A donor with mass ratio 0.25 in a magnetic field of 3: a two-sided bound from Temple's inequality, and the terms that raise the lower bound

An electron moves at distance r from a charge 1 fixed at the origin, and at distance ρ from the z axis. Its mass is 0.25 along z and 1 across, so throughout, the z terms of ∇² and of products of gradients are divided by 0.25. A magnetic field of strength 3 is parallel to z. In the symmetric gauge, and with spin left out, it adds 3²/8 times the squared distance from the axis. E is the lowest level with angular momentum 0 about the z axis. In the crystal's effective atomic units
  H = −∇²/2 + V, with V = 9ρ²/8 − 1/r.
The task is to bound E from both sides, without a basis set. Proved bounds are rounded outwards at each step, starting from unrounded values. The window and the final percentages come from the printed energies, and a number after “at most” is rounded up.

The configurations are 0 ≤ ρ ≤ r. The lowest state is unique and has no nodes, so it is a function of r and ρ. With Δ = ∇²,
  |∇r|² = 4 − 3ρ²/r², |∇ρ|² = 1, ∇r·∇ρ = ρ/r, Δr = 2/r + 3ρ²/r³, Δρ = 1/ρ.

Let E₁ be the next level among states of this form, or the start of their continuum if there is none. On these states (H − E)(H − E₁) ≥ 0, as no level lies between. For a trial state with mean ⟨H⟩ < E₁ and variance σ² = ⟨H²⟩ − ⟨H⟩², that gives
  ⟨H⟩ − σ²/(E₁ − ⟨H⟩) ≤ E ≤ ⟨H⟩ (Temple's inequality).
E₁ may be replaced by a proved lower bound that is still above ⟨H⟩, but not by a variational estimate, which is too high. So first bound E₁ from below.

Share the kinetic energy between K = −κ∇²/2 − 1/r and L = −η²∇²/2 + 9ρ²/8, with κ + η² = 1.
Take K first. Raising the mass to 1 in every direction can only lower its levels. It is then hydrogen-like, with levels −1/(2κn²), and among all states with this symmetry there is one with n = 1 below those with n = 2. So its two lowest levels are at least K₀ = −1/(2κ) and K₁ = −1/(8κ).
Now take L. This is an oscillator with frequencies 1.5η across the axis and 0 along it. Motion along the axis is free, so the spectrum is continuous from its lowest point. So its two lowest levels are at least L₀ = 1.5η and L₁ = 1.5η.
By Weyl's inequality, E₁ is at least K₁ + L₀ and at least K₀ + L₁. Scan η from 0 to 0.95 in steps of 0.05. Some of the results, including the best, are:
  η | K₁ + L₀ | K₀ + L₁
  0 | −0.125 | −0.500
  0.3 | 0.312 | −0.100
  0.6 | 0.704 | 0.118
  0.9 | 0.692 | −1.282
  0.8 | 0.852 | −0.189
The best is η = 0.8, which proves E₁ ≥ 0.852.

So use E₁ ≥ 0.852. Now take ψ = P exp(−S). For any function g,
  H(g exp(−S)) = (Wg + ∇S·∇g − Δg/2) exp(−S), with W = V + ΔS/2 − |∇S|²/2.
The variance is the mean square of Hψ/ψ − ⟨H⟩, the deviation of the local energy. Each round shows how much of it lies in a few regions, but chooses its term by scanning a fixed list of 20 terms for P and 3 for S, with S limited to three terms in all. A constant in a denominator is tried at two values, and the better is used. Terms are ranked by the lower bound that they give, or by ⟨H⟩ if they give none. The best term, one of the next four, the one with the lowest ⟨H⟩ and a few drawn at random are shortlisted and optimized more thoroughly, and the best of them is kept. A large variational calculation, which is no part of the proof, is done first to set the regions and the constants, to measure gains and to judge when to stop.
The tables below are only computed. Those of the shortlists use unrounded values, and leave out near-ties with the best. For each state that is kept, P is optimized again after S is rounded, and ⟨H⟩ and σ² are enclosed by quadrature with rigorous error bounds.

Start with S = 1.4r and P = 1. The local energy is
  W = 0.4/r + 2.1ρ²/r³ − 3.92 + 2.94ρ²/r² + 1.125ρ²,
so its mean and variance follow from those of its terms, which are shown rounded:
  term | mean | covariances with the terms so far
  1/r | 1.40000 | 1.960
  ρ²/r³ | 0.93333 | 1.307, 1.220
  ρ²/r² | 0.666667 | 0.0000, 0.1244, 0.08889
  ρ² | 1.02041 | −0.714, −0.381, 0.1361, 2.082
Then ⟨H⟩ ≈ 1.7080 and σ² ≤ 11.3. As ⟨H⟩ is above 0.852, this gives no lower bound yet.

Round 1. Of four regions, which may overlap, those with the most variance are:
  region | probability | share of σ² | mean deviation there
  r < 0.5 | 17% | 55% | 2.6
  ρ < 0.2 | 7% | 47% | 1.0
  ρ > 1.2 | 22% | 14% | 1.5
With S = αr, some shortlisted terms for P have these values of ∇S·∇g − Δg/2:
  g = r² − ρ²: −4 + 8αr − 8αρ²/r
  g = 1/(2 + r²): 6/(2 + r²)² − 8αr/(2 + r²)² + 6αρ²/(r(2 + r²)²) − 16r²/(2 + r²)³ + 12ρ²/(2 + r²)³
  g = 1/(3 + r): 1/(r(3 + r)²) + 3ρ²/(2r³(3 + r)²) − 4α/(3 + r)² + 3αρ²/(r²(3 + r)²) − 4/(3 + r)³ + 3ρ²/(r²(3 + r)³)
  g = rρ²: −2r − 3ρ²/r − 3ρ⁴/(2r³) − 3αρ⁴/r² + 6αρ²
  g = ρ²/r: −2/r − ρ²/r³ + 9ρ⁴/(2r⁵) − 2αρ²/r² + 3αρ⁴/r⁴
With all the parameters optimized again for each shortlisted term:
  term | its coefficient | ⟨H⟩ | σ² | lower bound
  r² − ρ² in P | 1.4 | 1.110 | 11.6 | none
  1/(2 + r²) in P | −1.7 | 1.480 | 6.97 | none
  ρ² in S | 0.73 | 0.733 | 0.0758 | 0.10
  1/(3 + r) in P | −2.7 | 1.511 | 5.49 | none
  rρ² in P | −0.020 | 1.545 | 9.15 | none
  ρ²/r in P | −0.34 | 1.138 | 5.00 | none
Keep ρ² in S. Rounded, S = 0.42r + 0.73ρ² and P = 1.
Then ⟨H⟩ ≈ 0.7326 and σ² ≤ 0.0761. Temple's correction is at most 0.0761/0.119 ≤ 0.640, which proves 0.092 ≤ E ≤ 0.733.

Round 2. Of four regions, which may overlap, those with the most variance are:
  region | probability | share of σ² | mean deviation there
  r < 0.5 | 8% | 72% | −0.13
  r > 3 | 11% | 5% | 0.18
  ρ < 0.2 | 7% | 65% | −0.35
With S = αr + βρ², some shortlisted terms for P have these values of ∇S·∇g − Δg/2:
  g = ρ⁶/r⁵: −18ρ⁴/r⁵ − 25ρ⁶/r⁷ + 105ρ⁸/(2r⁹) − 14αρ⁶/r⁶ + 15αρ⁸/r⁸ + 12βρ⁶/r⁵ − 10βρ⁸/r⁷
  g = r³: −15r + 9ρ²/(2r) + 12αr² − 9αρ² + 6βrρ²
With all the parameters optimized again for each shortlisted term:
  term | its coefficient | ⟨H⟩ | σ² | lower bound
  ρ⁶/r⁵ in P | −0.021 | 0.7305 | 0.0595 | 0.240
  r² in S | 0.013 | 0.7282 | 0.0742 | 0.129
  ρ²/(r(1 + r)) in P | −0.16 | 0.7263 | 0.0105 | 0.643
  r³ in P | −0.00095 | 0.7304 | 0.0751 | 0.113
Keep ρ²/(r(1 + r)) in P. Rounded, S = 0.47r + 0.69ρ² and P = 1 − 0.16ρ²/(r(1 + r)).
Then ⟨H⟩ ≈ 0.72616 and σ² ≤ 0.0106. Temple's correction is at most 0.0106/0.125 ≤ 0.0848, which proves 0.6413 ≤ E ≤ 0.7262.

Round 3. Of four regions, which may overlap, those with the most variance are:
  region | probability | share of σ² | mean deviation there
  r < 0.5 | 9% | 54% | 0.02
  r > 3 | 9% | 12% | 0.11
  ρ < 0.2 | 8% | 52% | −0.11
With S = αr + βρ², some shortlisted terms for P have these values of ∇S·∇g − Δg/2:
  g = ρ⁴/r³: −8ρ²/r³ − 9ρ⁴/r⁵ + 45ρ⁶/(2r⁷) − 8αρ⁴/r⁴ + 9αρ⁶/r⁶ + 8βρ⁴/r³ − 6βρ⁶/r⁵
  g = rρ²: −2r − 3ρ²/r − 3ρ⁴/(2r³) − 3αρ⁴/r² + 6αρ² + 4βrρ² + 2βρ⁴/r
  g = r: −1/r − 3ρ²/(2r³) + 4α − 3αρ²/r² + 2βρ²/r
With all the parameters optimized again for each shortlisted term:
  term | its coefficient | ⟨H⟩ | σ² | lower bound
  r² − ρ² in S | 0.0089 | 0.72464 | 0.00916 | 0.6527
  ρ⁴/r³ in P | 0.036 | 0.72612 | 0.00311 | 0.7014
  rρ² in P | −0.0046 | 0.72609 | 0.0103 | 0.6443
  ρ⁴/(1 + r)² in P | 0.072 | 0.72620 | 0.00939 | 0.6516
  ρ⁶/r⁵ in P | 0.016 | 0.72615 | 0.00474 | 0.6885
  r in P | −0.099 | 0.72491 | 0.00931 | 0.6516
Keep ρ⁴/r³ in P, although r² − ρ² in S gives a lower ⟨H⟩. Rounded, S = 0.47r + 0.685ρ² and P = 1 − 0.25ρ²/(r(1 + r)) + 0.0364ρ⁴/r³.
Then ⟨H⟩ ≈ 0.72616 and σ² ≤ 0.00319. Temple's correction is at most 0.00319/0.125 ≤ 0.0256, which proves 0.7005 ≤ E ≤ 0.7262.

Round 4. Of four regions, which may overlap, those with the most variance are:
  region | probability | share of σ² | mean deviation there
  r < 0.5 | 9% | 24% | 0.014
  r > 3 | 9% | 44% | 0.12
  ρ < 0.2 | 8% | 29% | −0.02
With S = αr + βρ², some shortlisted terms for P have these values of ∇S·∇g − Δg/2:
  g = r² − ρ²: −4 + 8αr − 8αρ²/r
  g = ρ⁴: −8ρ² + 4αρ⁴/r + 8βρ⁴
With all the parameters optimized again for each shortlisted term:
  term | its coefficient | ⟨H⟩ | σ² | lower bound
  r² − ρ² in P | −0.0088 | 0.72449 | 0.00148 | 0.7129
  r³ in P | −0.0012 | 0.72495 | 0.00200 | 0.7093
  r² in S | 0.010 | 0.72440 | 0.00139 | 0.7135
  ρ⁴ in P | −0.0016 | 0.72608 | 0.00304 | 0.7019
Keep r² in S. Rounded, S = 0.46r + 0.68ρ² + 0.01r² and P = 1 − 0.245ρ²/(r(1 + r)) + 0.037ρ⁴/r³.
Then ⟨H⟩ ≈ 0.72441 and σ² ≤ 0.00140. Temple's correction is at most 0.00140/0.127 ≤ 0.0111, which proves 0.7133 ≤ E ≤ 0.7245.

Round 5. Of four regions, which may overlap, those with the most variance are:
  region | probability | share of σ² | mean deviation there
  r < 0.5 | 9% | 49% | 0.010
  ρ < 0.2 | 8% | 49% | −0.031
  ρ > 1.2 | 8% | 10% | within ±0.0005
With S = αr + βρ² + γr², some shortlisted terms for P have these values of ∇S·∇g − Δg/2:
  g = ρ⁴: −8ρ² + 4αρ⁴/r + 8βρ⁴ + 8γρ⁴
  g = ρ⁶/r⁵: −18ρ⁴/r⁵ − 25ρ⁶/r⁷ + 105ρ⁸/(2r⁹) − 14αρ⁶/r⁶ + 15αρ⁸/r⁸ + 12βρ⁶/r⁵ − 10βρ⁸/r⁷ − 28γρ⁶/r⁵ + 30γρ⁸/r⁷
With all the parameters optimized again for each shortlisted term:
  term | its coefficient | ⟨H⟩ | σ² | lower bound
  1/(1 + r) in P | 0.035 | 0.72442 | 0.00114 | 0.7155
  ρ⁴ in P | −0.00094 | 0.72440 | 0.00137 | 0.7136
  ρ⁶/r⁵ in P | −0.014 | 0.72441 | 9.91×10⁻⁴ | 0.7166
  1/(2 + r²) in P | −0.066 | 0.72438 | 0.00110 | 0.7158
  ρ²/(r(3 + r)) in P | −0.17 | 0.72441 | 0.00125 | 0.7146
Keep ρ⁶/r⁵ in P, although 1/(2 + r²) in P gives a lower ⟨H⟩. Rounded, S = 0.458r + 0.683ρ² + 0.01r² and P = 1 − 0.264ρ²/(r(1 + r)) + 0.063ρ⁴/r³ − 0.014ρ⁶/r⁵.
Then ⟨H⟩ ≈ 0.724414 and σ² ≤ 0.00101. Temple's correction is at most 0.00101/0.127 ≤ 0.00796, which proves 0.71645 ≤ E ≤ 0.72442.

Round 6. Of four regions, which may overlap, those with the most variance are:
  region | probability | share of σ² | mean deviation there
  r < 0.5 | 9% | 42% | 0.001
  ρ < 0.2 | 8% | 42% | −0.018
  ρ > 1.2 | 8% | 12% | 0.003
With S = αr + βρ² + γr², some shortlisted terms for P have these values of ∇S·∇g − Δg/2:
  g = ρ⁴/r²: −8ρ²/r² − 2ρ⁴/r⁴ + 12ρ⁶/r⁶ − 4αρ⁴/r³ + 6αρ⁶/r⁵ + 8βρ⁴/r² − 4βρ⁶/r⁴ − 8γρ⁴/r² + 12γρ⁶/r⁴
  g = ρ²: −2 + 2αρ²/r + 4βρ² + 4γρ²
  g = r² − ρ²: −4 + 8αr − 8αρ²/r + 16γr² − 16γρ²
With all the parameters optimized again for each shortlisted term:
  term | its coefficient | ⟨H⟩ | σ² | lower bound
  ρ⁴/r² in P | −0.017 | 0.72439 | 5.38×10⁻⁴ | 0.7202
  ρ² in P | −0.050 | 0.72440 | 8.71×10⁻⁴ | 0.7176
  ρ²/(2 + r²) in P | −0.045 | 0.72441 | 8.20×10⁻⁴ | 0.7180
  r² − ρ² in P | 0.015 | 0.72445 | 9.30×10⁻⁴ | 0.7172
  1/(2 + r²) in P | −0.065 | 0.72438 | 7.01×10⁻⁴ | 0.7189
Keep ρ⁴/r² in P, although 1/(2 + r²) in P gives a lower ⟨H⟩. Rounded, S = 0.458r + 0.672ρ² + 0.011r² and P = 1 − 0.28ρ²/(r(1 + r)) + 0.083ρ⁴/r³ − 0.02ρ⁶/r⁵ − 0.018ρ⁴/r².
Then ⟨H⟩ ≈ 0.724398 and σ² ≤ 5.48×10⁻⁴. Temple's correction is at most 5.48×10⁻⁴/0.127 ≤ 0.00432, which proves 0.72007 ≤ E ≤ 0.72440.
Only six rounds were planned, so stop here.

The window is 0.0043 wide, at most 0.56% of the binding energy below the continuum at 1.5. The large variational calculation gives E ≈ 0.72433 and E₁ ≤ 1.446 (computed). So 98% of the window lies below E, and a better bound on E₁ could cut Temple's correction by at most 83%.